How much frustration a ferromagnet on a five-coordinated hexagonal net survives, J = (J₁, −0.25, −1)

Spins 1/2 sit on an infinite five-coordinated hexagonal net. Its 3D cell has six sites (A1 to A6), and A3(0,−1,1) is A3 shifted by (0,−1,1) cells. Each cell's 15 bonds form three symmetry classes:
class 1, J₁ > 0: A1–A3(0,−1,1), A1–A6(1,0,−1), A2–A3, A2–A4(1,0,1), A4–A5(0,1,1), A5–A6 (making chains)
class 2, J₂ = −0.25: A1–A2, A1–A5, A2–A5(0,0,1), A3–A4, A3–A6(0,0,−1), A4–A6 (making chains)
class 3, J₃ = −1: A1–A4(0,−1,0), A2–A6(1,0,0), A3–A5 (making dimers)
H = Σ J Sᵢ·Sⱼ counts each bond once, with ħ = 1. Bound J₁*, the largest J₁ at which the fully polarized state is a ground state.

Bounds are rounded outwards (lower ones down, upper ones up). Gaps come from the printed bounds.

Let p₁, p₂, p₃ average the singlet projector Π = 1/4 − S·S by class. A cell's energy exceeds the polarized state's by −6J₁p₁ + 1.5 p₂ + 3p₃. Three spins obey aΠ₁₂ + bΠ₂₃ ≥ Π₁₃/(1/a + 1/b) for a, b > 0, like conductances in series. The path A1–A4(0,−1,0)–A6(0,−1,0)–A3(0,−1,1) spans a class-1 bond. Sharing each ferromagnetic coupling among that path's symmetry copies gives 1/8 to each of its two class-2 bonds and 1/2 to its one class-3 bond. So J₁* ≥ 1/(2 × 8 + 2) = 1/18.

To test magnons of long wavelength, tilt the spins by small angles proportional to u = 0, 1, −1, 0, −1, 1 on A1, A2, A3, A4, A5, A6, growing by 0, 0 and 3 per cell along the axes. A bond's Π is then proportional to (Δu)², and by class Σ(Δu)² is 6 × 2² = 24, 6 × 1² = 6 and 0. So J₁* ≤ (0.25 × 6)/24 = 1/16 = 0.0625.

A search for compact bound states of two, three or four magnons found none that beats one magnon.

Spread the coefficients of −6J₁p₁ + 1.5 p₂ + 3p₃ over a cluster to make an operator W, perhaps with added terms whose weights cancel over equivalent places. If W ≥ 0, then summing its symmetry copies shows that no state lies below the polarized one, so J₁* ≥ J₁. Here are three of 50 clusters tried with tuned weights, each the best trade-off of bound and simplicity in its size range:
I, a class-3 bond with four of its eight neighbours: A1, A4(0,−1,0), A2, A6(0,−1,0), A5(0,0,1), A3(0,−1,1)
II, a hexagon with two of its 16 neighbours: A1, A2, A6(1,0,0), A4(1,0,0), A2(0,0,−1), A6(1,0,−1), A5, A3(1,0,0)
III, a hexagon with five of its 16 neighbours: A1, A2, A5(0,0,1), A3(0,0,1), A6, A5, A3, A4(0,−1,0), A4, A1(0,0,1), A6(1,0,0)
The table has the best J₁ at which a search by Newton's method certified each, to 0.001, with the number of free weights in brackets.
cluster | sites | equal weights | tuned weights | added pair terms | added four-site terms | gap relative to 0.063 | seconds
I | 6 | 0.055 | 0.055 (1) | none free | none free | 13% | 0.3
II | 8 | 0.041 | 0.056 (3) | 0.056 (4) | none free | 11% | 0.7
III | 11 | 0.047 | 0.060 (12) | 0.062 (33) | not run | 1.6% | 4

At J₁ = 0.06, number the sites of III from 1 to 11 and share out these weights evenly:
Π, class 1, total −0.36: −0.154 over 2–7; −0.048 over 3–8; −0.123 over 5–6; −0.035 over 10–11
Π, class 2, total 1.5: 0.394 over 1–2; 0.293 over 1–6; 0.182 over 2–3; 0.072 over 3–10; 0.03 over 4–5; 0.267 over 5–9; 0.262 over 7–9
Π, class 3, total 3: 0.495 over 1–8; 0.428 over 2–11; 0.18 over 3–4; 1.897 over 6–7
Interval Cholesky factorization proves W ≥ 0.00041 outside the polarized multiplet, where it vanishes, so J₁* ≥ 0.06.

The best lower bound is the table's entry for III with added pair terms, whose certificate isn't printed. So 0.062 ≤ J₁* ≤ 0.063. The two sides are only 0.001 apart.